Slowest relaxation of a stirred mixture of 3 species

N particles react by
2A ⇌ B + C, k = 3 forward, 1 back
A + B ⇌ 2B, k = 6 forward, 2 back
A + C ⇌ 2C, k = 2 forward, 2 back
2B ⇌ B + C, k = 2 forward, 6 back
at rates k·nn′/N, or k·n(n − 1)/N for like reactants. Bound the master equation's least nonzero decay rate Δ, over all compositions, as N → ∞.

All bounds are rounded outwards (lower ones down, upper ones up). The percentage width comes from the printed bounds.

Write dp/dt = −Hp/N. Detailed balance holds at A:B:C = 1:3:1, so H is similar to a sum of positive terms hᵢⱼ, one for each pair of particles. Two particles: H = [[6,0,0,−1], [0,6,−4,0], [0,−6,8,−6], [−6,0,−4,7]] on AA,AB,BB,BC; H = [[2,−4], [−2,4]] on AC,CC. So a pair term has norm at most 14.425.

Upper bounds. The fractions obey a′ = −6a² − 6ab − 2ac + 2b² + 2bc + 2c², b′ = 3a² + 6ab − 4b² + 5bc, c′ = 3a² + 2ac + 2b² − 7bc − 2c². Near an equilibrium, linear observables are eigenfunctions up to an error of order 1/√N, so each nonzero eigenvalue x of the linearized dynamics is at least Δ. Its matrix is minus the Jacobian. For example, by composition A:B:C,
1:3:1 has [[32,−8,−8], [−24,13,−15], [−8,−5,23]]/5, x(5x − 28)(x − 8) = 0, so Δ ≤ 28/5.

Lower bounds. H² sums products of pair terms that coincide (≥ 0), share one particle (T) or are disjoint (R ≥ 0). If T + tR ≥ κH for n particles and some fixed t, averaging over the n-subsets of N particles gives T + tR(n − 3)/(N − 3) ≥ κH(N − 2)/(n − 2). For large N the left side is at most H², so Δ ≥ κ/(n − 2). For n = 3, κ is the least generalized eigenvalue away from the zero mode. On the class of connected states on which H acts:
AAA,AAB,AAC,ABB,ABC,ACC,BBB,BBC,BCC,CCC: H = [[18,0,0,0,−1,0,0,0,0,0], [0,18,0,−4,0,0,0,−2,0,0], [0,0,10,0,0,−4,0,0,−2,0], [0,−12,0,20,−6,0,−12,0,0,0], [−18,0,0,−4,15,0,0,−4,−4,0], [0,0,−4,0,0,8,0,0,0,−12], [0,0,0,−12,0,0,24,−12,0,0], [0,−6,0,0,−6,0,−12,22,−12,0], [0,0,−6,0,−2,0,0,−4,18,0], [0,0,0,0,0,−4,0,0,0,12]], T = [[216,0,0,0,−20,0,0,4,4,0], [0,222,0,−96,12,0,60,−54,24,0], [0,0,62,0,4,−48,0,4,−30,48], [0,−288,0,384,−120,0,−360,144,24,0], [−360,24,24,−80,148,0,96,−76,−108,0], [0,0,−48,0,0,80,0,0,8,−168], [0,180,0,−360,144,0,528,−372,144,0], [108,−162,36,144,−114,0,−372,442,−276,0], [36,24,−90,8,−54,24,48,−92,210,0], [0,0,16,0,0,−56,0,0,0,120]], κ = −4.502
That proves nothing.

Lower bounds on Δ as n grows. Knabe's version uses only the n-particle gap ε and the pair term's norm, and the other columns are κ/(n − 2):
n | largest matrix | gap ε of H ≥ | Knabe (ε − 14.425)/(n − 2) | t = 0 | t = 1 | t = 100 | seconds
3 | 10 | 1.503 | none | fails (≈ −4.5) | fails (≈ −4.5) | fails (≈ −4.5) | 0.01
4 | 15 | 3.438 | none | fails (≈ −2.4) | fails (≈ −1.4) | 2.50 | 0.01
5 | 21 | 6.021 | none | fails (≈ −1.3) | fails (≈ −0.087) | 5.46 | 0.01
7 | 36 | 13.21 | none | fails (≈ −0.37) | 1.34 | 5.556 | 0.02
10 | 66 | 29.22 | 1.84 | 0.219 | 2.82 | 5.578 | 0.03
15 | 136 | 69.3 | 4.22 | 0.634 | 4.50 | 5.588 | 0.05
25 | 351 | 128 | 4.93 | 0.948 | 5.03 | 5.5936 | 0.6

So 5.5936 ≤ Δ ≤ 28/5, a width of 0.11% of the upper bound. A worst state (uncertified) at n = 25, t = 100 has mean composition 19:59:22%, against 20:60:20% for the best equilibrium above.